Bounds from concavity in the Hubbard model on the chain at n = 1/5

Spin-½ electrons move on an infinite one-dimensional lattice. The bonds are j–(j+1). Each site has two bonds.

  H = −Σ_bonds t T_ij + Σ_sites U d_i,

with T_ij = Σ_σ (c†_iσ c_jσ + h.c.), n_i = n_i↑ + n_i↓ and d_i = n_i↑ n_i↓. Here t = 1 and U = 4. There are n = 1/5 electrons per site, and e is the ground-state energy per site. What do energy bounds at other values of U prove about w = ⟨∂H/∂U⟩ per site, in any ground state at U = 4?

Bounds on e and w are rounded outwards (lower ones down, upper ones up), and a tiny safety margin can shift even round values. Gaps come from the printed numbers.

Here w = ⟨d_i⟩, averaged over equivalent terms. The ground state at U = 4 is a trial state at any other U, so e(U) ≤ e(4) + (U − 4)w. A lower bound at a larger U therefore limits w from below, and one at a smaller U from above.

Lower bounds come from Anderson's argument. In a symmetry-averaged state equivalent terms have equal means, so one cell of H − μ Σ n_i has the same mean as any cluster operator h with the same total coefficient for each type of term. That mean is at least the lowest level of h over all particle numbers. The coefficients are optimized on the sites 0 1 2 3, and then on 0 1 2 3 4 5 6 7, there with T_ij and S_i·S_j allowed on further pairs (S_i the spin at i), in 6 s a point. Upper bounds are from matrix-product states of bond dimension up to 56. The gap between the two is given relative to the energy that the upper bound gains over uncorrelated sites, filled at random so as to minimize just the on-site terms. These have energy 0.

At U = 4, with sites numbered from 1 as listed, the coefficients on four sites, at μ = −2, round to
  h = −0.83(T_12 + T_34)/2 − 0.17 T_23 + 2(d_1 + d_4)/2 + 2(d_2 + d_3)/2 + 0.83(n_1 + n_4)/2 + 1.17(n_2 + n_3)/2.
With 0, 1, 2, … electrons the lowest levels are about 0.000, 0.000, 0.10, 0.50, 1.03, 2.49, 4.07, 5.97, 8.00. The proved minimum gives e ≥ −0.0001 − 2 × 0.2 = −0.4001.

At U = 8, the coefficients on four sites, at μ = −2, round to
  h = −0.83(T_12 + T_34)/2 − 0.17 T_23 + 4(d_1 + d_4)/2 + 4(d_2 + d_3)/2 + 0.83(n_1 + n_4)/2 + 1.17(n_2 + n_3)/2.
The levels are about 0.000, 0.000, 0.11, 0.67, 1.38, 3.68, 6.10, 8.97, 12.00. The proved minimum gives e ≥ −0.0001 − 2 × 0.2 = −0.4001.

The table's other lower bounds, including all those on 8 sites, come from separate certificates that are not shown. Unless stated otherwise, what follows uses the better lower bound in each row.
U | lower bound, 4 sites | lower bound, 8 sites | upper bound | gap
0 | −0.4001 | −0.4001 | – | –
1 | −0.4001 | −0.3935 | – | –
2 | −0.4001 | −0.3900 | −0.3829 | 1.9%
3 | −0.4001 | −0.3880 | – | –
4 | −0.4001 | −0.3867 | −0.3796 | 1.9%
6 | −0.4001 | −0.3851 | – | –
8 | −0.4001 | −0.3842 | −0.3772 | 1.9%
12 | −0.4001 | −0.3832 | – | –
16 | −0.4001 | −0.3827 | – | –

The chords from U = 4 are:
  to 0: w ≤ (−0.3796 + 0.4001)/4 ≤ 0.006
  to 1: w ≤ (−0.3796 + 0.3935)/3 ≤ 0.005
  to 2: w ≤ (−0.3796 + 0.3900)/2 ≤ 0.006
  to 3: w ≤ (−0.3796 + 0.3880) ≤ 0.009
  to 6: w ≥ (−0.3851 + 0.3796)/2 ≥ −0.003
  to 8: w ≥ (−0.3842 + 0.3796)/4 ≥ −0.002
  to 12: w ≥ (−0.3832 + 0.3796)/8 ≥ −0.001
  to 16: w ≥ (−0.3827 + 0.3796)/12 ≥ −0.001
So −0.001 ≤ w ≤ 0.005, from U = 16 and 1. The trial state has 0.001 (uncertified). With four sites the range is −0.002 to 0.006. The short chord to 6 is not the best, and over so small a step the gap 0.0071 amounts to 0.0036 in w. The lower limit adds nothing to the obvious w ≥ 0.

At U = 2 the best chords go to 16 and 0: w ≥ (−0.3827 + 0.3829)/14 ≥ 0.000 and w ≤ (−0.3829 + 0.4001)/2 ≤ 0.009, against 0.003 in the trial state.
At U = 8 the best chords go to 16 and 2: w ≥ (−0.3827 + 0.3772)/8 ≥ −0.001 and w ≤ (−0.3772 + 0.3900)/6 ≤ 0.003, against 0.0003 in the trial state.
These two ranges overlap, so they do not prove that w changes at all. Concavity also fills in the table: e(5) is at least the average of −0.3867 and −0.3851, so at least −0.3859, and at most −0.3796 + 1 × (0.005) ≤ −0.3746.